Effective mass along ∇z from the ground state's density, in a rhombohedral lattice with space group R3̄

In the infinite continuum, H = −∇² + (∇²√ρ)/√ρ has ground state √ρ, where

ρ = 1 + 0.15 C₁ + 0.15 C₂
C₁ = cos(x + z) + cos(y − z) + cos(x − y − z)
C₂ = cos(2x − y + 3z) + cos(x − 2y − 3z) + cos(x + y − 3z)

The coordinates are the phases of the reciprocal basis vectors, in which ∇² = ∂x² + ∂x∂y + ∂y² + 0.1∂z². For small k along ∇z the lowest band is φ|k|². Bound φ = m/m*, which is also a mean-field condensate's superfluid fraction at this density.

Bounds are rounded outwards (lower ones down, upper ones up). Percentages come from the printed numbers.

For periodic u, the state √ρ exp(iκ(z + u)) has energy κ²J, where J = ⟨ρ|∇(z + u)|²⟩ is a mean over the cell. The best u is exact to order κ², so φ = min J/0.1. Term by term, 0.1 ≤ ρ ≤ 1.9, so φ ≥ 0.1. By Cauchy–Schwarz, any conserved current also gives a lower bound. A uniform one gives φ ≥ 1/⟨1/ρ⟩ ≥ 0.91, and straight streamlines (Leggett) the mean of each line's harmonic mean, φ ≥ 0.91. At fixed z, ρ averages to 1, so no u(z) improves on φ ≤ 1.

Any u has a residual r = ∇·ρ∇(z + u), and correcting it would lower J by exactly ⟨r (−∇·ρ∇)⁻¹ r⟩. Replacing ρ there by its extremes puts the minimum between J − R/0.1 and J − R/1.9, where R = ⟨r (−∇²)⁻¹ r⟩. These ten waves are needed, with −∇²f = tf:

wave | t | mean square
f₁ = sin(x + z) − sin(y − z) − sin(x − y − z) | 1.1 | 3/2
f₂ = sin(2x − y + 3z) − sin(x − 2y − 3z) − sin(x + y − 3z) | 3.9 | 3/2
f₃ = sin(x − 2z) − sin(y + 2z) − sin(x − y + 2z) | 1.4 | 3/2
f₄ = sin(x + 4z) − sin(y − 4z) − sin(x − y − 4z) | 2.6 | 3/2
f₅ = sin(2x + 2z) − sin(2y − 2z) − sin(2x − 2y − 2z) | 4.4 | 3/2
f₆ = sin(2x − 4z) − sin(2y + 4z) − sin(2x − 2y + 4z) | 5.6 | 3/2
f₇ = sin(2x − y − 6z) − sin(x − 2y + 6z) − sin(x + y + 6z) | 6.6 | 3/2
f₈ = sin(3x − 2y + 2z) − sin(2x + y − 2z) − sin(x − 3y − 2z) | 7.4 | 3/2
f₉ = sin(3x − y + 4z) − sin(2x − 3y − 4z) − sin(x + 2y − 4z) | 8.6 | 3/2
f₁₀ = sin(4x − 2y + 6z) − sin(2x − 4y − 6z) − sin(2x + 2y − 6z) | 15.6 | 3/2

∇z·∇C₁ = −0.1 f₁ and ∇z·∇C₂ = −0.3 f₂. So u = 0 has r = −0.015 f₁ − 0.045 f₂ and R = 0.015²×(3/2)/1.1 + 0.045²×(3/2)/3.9 ≈ 0.001086, giving 0.891 ≤ φ ≤ 0.995, which gains nothing from below. Next vary u in f₁ and f₂.

−∇·(C₁∇f₁) = −(7/10) f₃ + (11/10) f₅
−∇·(C₂∇f₁) = −(7/20) f₃ − (1/20) f₄ − (2/5) f₅ − (7/10) f₆ − (23/20) f₈ + (29/20) f₉
−∇·(C₁∇f₂) = −(21/20) f₃ + (27/20) f₄ + (9/5) f₅ − (21/10) f₆ + (51/20) f₈ + (57/20) f₉
−∇·(C₂∇f₂) = −(33/10) f₇ + (39/10) f₁₀

With coefficients c₁ and c₂, J = 0.1 + 0.045 c₁ + 0.135 c₂ + 1.65 c₁² + 5.85 c₂². Near its minimum, u = −0.014 f₁ − 0.012 f₂ has J ≈ 0.098916 and
r = 0.0004 f₁ + 0.0018 f₂ − 0.004095 f₃ + 0.002325 f₄ + 0.00471 f₅ − 0.00525 f₆ − 0.00594 f₇ + 0.002175 f₈ + 0.008175 f₉ + 0.00702 f₁₀.
Then R ≈ 6.29×10⁻⁵ (its largest parts being 29% from f₃, 19% from f₉ and 13% from f₇), so 0.9828 ≤ φ ≤ 0.9889. The best u has the symmetry of ∇z·∇ρ, and all such waves up to a cutoff give:

symmetrized waves in u | J/0.1 ≤ | φ ≥ | φ ≤ | width/(1 − φ) | time
9 with t ≤ 3.9 | 0.9890 | 0.9849 | 0.9888 | 34% | 1 ms
21 with t ≤ 7.4 | 0.9887 | 0.9868 | 0.9886 | 16% | 5 ms
48 with t ≤ 13.4 | 0.98854 | 0.98792 | 0.98850 | 5.0% | 2 ms
108 with t ≤ 24.6 | 0.988456 | 0.988433 | 0.988455 | 0.19% | 6 ms
240 with t ≤ 42.6 | 0.9884517 | 0.9884486 | 0.9884516 | 0.026% | 9 ms
482 with t ≤ 67.4 | 0.98845114 | 0.98845080 | 0.98845112 | 0.0028% | 26 ms

So 1.01168381 ≤ m*/m ≤ 1.01168415. Second order in ρ − 1 gives 1 − 0.001086/0.1, which is provably too high, by about 6.0% of 1 − φ. Along ∇x, φ lies in [0.9695, 0.9697], so that direction is heavier.

Changing the modulation gives:

ρ | second order | certified φ
1 + 0.075 C₁ + 0.075 C₂ | 0.9973 | [0.9972, 0.9973]
1 + 0.15 C₂ | 0.9922 | [0.9920, 0.9921]
1 + 0.15 C₁ | 0.9969 | [0.9968, 0.9969]